Beyond T2 with three-electron density matrices: 1-azabutadiene (H₂CCHCHNH) with its C2–C3–N–H5 dihedral at 30°, (6e, 6o)

The model geometry is planar Cs, with these bond lengths in Å: C1–C2 1.33; C2–C3 1.46; C3–N 1.26; C1–H1 1.08; C1–H2 1.08; C2–H3 1.08; C3–H4 1.09; N–H5 1.02. Angles: C3–C2–C1 123°, N–C3–C2 128°, H3–C2–C1 121°, H1–C1–C2 122°, H2–C1–C2 121°, H4–C3–C2 116°, H5–N–C3 114°. Dihedrals: N–C3–C2–C1 180°, C3–C2–C1–H1 180°, H5–N–C3–C2 0°. From there the two halves turn rigidly about C3–N, until the dihedral C2–C3–N–H5 is 30°. H is the Coulomb Hamiltonian of 6 electrons in the 6 natural orbitals of a singlet CASSCF/6-31G solution, with 12 inner orbitals kept full. This finite model is defined by its integrals in double precision, and its lower bounds say nothing about the continuum.

Orbitals (main atomic weights):
1: σ(C3–N); N 2p 52%, C3 2p 27%
2: σ(N–H5); N 2p 55%, H5 1s 34%
3: π(C3–N); N 2p 56%, C3 2p 41%
4: π*(C3–N); C3 2p 50%, N 2p 42%
5: σ*(N–H5); H5 1s 53%, N 2p 26%
6: σ*(C3–N); N 2p 31%, C3 2p 27%, C3 2s 23%

The determinant Φ with occupations |222000⟩ lies at −170.8275 hartree. E is H's lowest singlet eigenvalue, in millihartree (mEh) from there, and −E will be called the correlation energy. How much of the gap that the two-electron conditions leave do the four three-electron conditions close, and which of them matter?

Energy bounds are rounded outwards (lower ones down, upper ones up). The gaps and percentages that follow come from the printed numbers.

⟨H⟩ is linear in the one- and two-electron density matrices (the moments), so its minimum under conditions that every state obeys is a lower bound, here certified in interval arithmetic. The minimizing moments are called the optimum. With annihilators a, occupations n = a†a and their total N, ⟨B†B⟩ ≥ 0 for any linear combination B of monomials aa (D), a†a† (Q) or a†a (G). For aaa (T1) or a†aa (T2), the three-electron terms cancel in ⟨B†B + BB†⟩ ≥ 0. The moments are spin-invariant, and obey the sum rules ⟨X(N − 6)⟩ = ⟨XS_z⟩ = 0 for X = 1 or a†a.

Full CI (175 singlet functions) gives a state Ψ with the leading weights |222000⟩ 0.943, |220200⟩ 0.030, |121101⟩ 0.0069, |202020⟩ 0.0060, |211101⟩ 0.0024, |022002⟩ 0.0020. Ψ proves E ≤ −95.1550 and is numerically exact, so a lower bound's gap to that is its own slack. With two-electron moments alone:
conditions | E ≥ | gap | gap over −E | seconds
DQG | −100.22 | 5.065 | 5.3% | 0.3
DQG+T1 | −96.723 | 1.568 | 1.6% | 0.5
DQG+T1+T2 | −95.398 | 0.243 | 0.26% | 3.0

T1 and T2 each ask only that a sum of two squares be positive. With three-electron moments as further unknowns, each square can be held positive alone: ⟨B†B⟩ ≥ 0 for B of type aaa (D3) and a†a†a† (Q3), which add up to T1, and a†aa (E3) and a†a†a (F3), which add up to T2. The sum rules, now also with X = a†a†aa, tie the 20 electron triples to the 15 pairs. The unknowns grow from 372 to 3,067, and the new conditions are matrices of these sizes.
operators | size
D3, Q3, spin 1/2 | 70
D3, Q3, spin 3/2 | 20
E3, F3, spin 1/2 | 216
E3, F3, spin 3/2 | 90

Each line below adds some of them to DQG+T1+T2. An eigenvalue is the least value of a condition's mean square over B with coefficients of norm 1, and the last column has those below −10⁻⁵ of the conditions left out, at the optimum found. That optimum is uncertified. Its three-electron moments do not enter ⟨H⟩ and need not be unique, so one violated inequality can sometimes be mended at no cost, even where the whole condition cannot.
added | E ≥ | gap over −E | share of the DQG+T1+T2 gap closed | seconds | eigenvalues
D3 and Q3 | −95.398 | 0.26% | 0% | 38 | E3 −0.0028, F3 −0.0030
E3 | −95.1701 | 0.016% | 94% | 43 | Q3 −0.00012, F3 −0.00017
F3 | −95.1749 | 0.021% | 92% | 40 | D3 −0.00010, E3 −0.00015
E3 and F3 | −95.1585 | 0.0037% | 99% | 49 | –
all four | −95.1584 | 0.0036% | 99% | 48 | –

With D3 and Q3, the optimum violates F3, for example on orbitals 1 [σ(C3–N)], 2 [σ(N–H5)], 3 [π(C3–N)], 4 [π*(C3–N)], 5 [σ*(N–H5)] and 6 [σ*(C3–N)]. Take B₁ = a†₄↑a†₆↑a₆↓, B₂ = a†₄↑a†₅↑a₅↓, B₃ = a†₂↑a†₃↑a₅↓ and B₄ = a†₁↑a†₃↑a₆↓.
rounded mean of | Ψ | optimum
B₁†B₁ = (1−n₄↑)(1−n₆↑)n₆↓ = n₆↓ − n₄↑n₆↓ − n₆↑n₆↓ + n₄↑n₆↑n₆↓ | 0.00231 | 0.00225
B₂†B₂ = (1−n₄↑)(1−n₅↑)n₅↓ | 0.00125 | 0.00130
B₃†B₃ = (1−n₂↑)(1−n₃↑)n₅↓ | 0.00037 | 0.00026
B₄†B₄ = (1−n₁↑)(1−n₃↑)n₆↓ | 0.00032 | 0.00022
B₁†B₂ = (1−n₄↑)a†₅↑a†₆↓a₆↑a₅↓ | −0.00068 | −0.00076
B₁†B₃ = a†₆↓a₆↑a₄↑a†₂↑a†₃↑a₅↓ = −a†₂↑a†₃↑a†₆↓a₆↑a₅↓a₄↑ | −0.00003 | −0.00004
B₁†B₄ = n₆↓a†₁↑a†₃↑a₆↑a₄↑ | −0.00067 | −0.00056
B₂†B₃ = n₅↓a†₂↑a†₃↑a₅↑a₄↑ | −0.00038 | −0.00036
B₂†B₄ = a†₅↓a₅↑a₄↑a†₁↑a†₃↑a₆↓ = a†₁↑a†₃↑a†₅↓a₆↓a₅↑a₄↑ | −0.00001 | −0.00014
B₃†B₄ = −(1−n₃↑)a†₁↑a†₅↓a₆↓a₂↑ | 0.00004 | −0.00004
For B = B₁ + B₂ + B₃ + 2B₄, the last column gives ⟨B†B⟩ = 0.00225 + 0.00130 + 0.00026 + 4×0.00022 − 2×0.00076 − 2×0.00004 − 4×0.00056 − 2×0.00036 − 4×0.00014 − 4×0.00004 = −0.00059, against 0.00047 in Ψ. T2 lets this pass, because the optimum's ⟨BB†⟩ is about 4.6, which makes up for it. Imposing this 4×4 block alone gains next to nothing.

The optima can be compared with Ψ. In this selection, n with no arrow counts both spins, and S is an orbital's spin.
rounded mean of | Ψ | all four | DQG+T1+T2 | DQG
n₁ | 1.981 | 1.981 | 1.981 | 1.979
n₂ | 1.976 | 1.976 | 1.976 | 1.974
n₃ | 1.925 | 1.925 | 1.925 | 1.918
n₄ | 0.075 | 0.075 | 0.075 | 0.082
n₅ | 0.023 | 0.023 | 0.023 | 0.025
n₆ | 0.020 | 0.020 | 0.020 | 0.021
a†₄↑a†₄↓a₃↓a₃↑ | −0.171 | −0.171 | −0.171 | −0.182
a†₅↑a†₅↓a₂↓a₂↑ | −0.079 | −0.079 | −0.079 | −0.088
a†₆↑a†₆↓a₁↓a₁↑ | −0.047 | −0.047 | −0.048 | −0.053
S₃·S₄ | −0.007 | −0.007 | −0.007 | −0.006
S₁·S₆ | −0.005 | −0.005 | −0.005 | −0.005

So −95.1584 ≤ E ≤ −95.1550. The three-electron conditions divide the gap by about 0.243/0.0034 = 71, for 16 times the run time.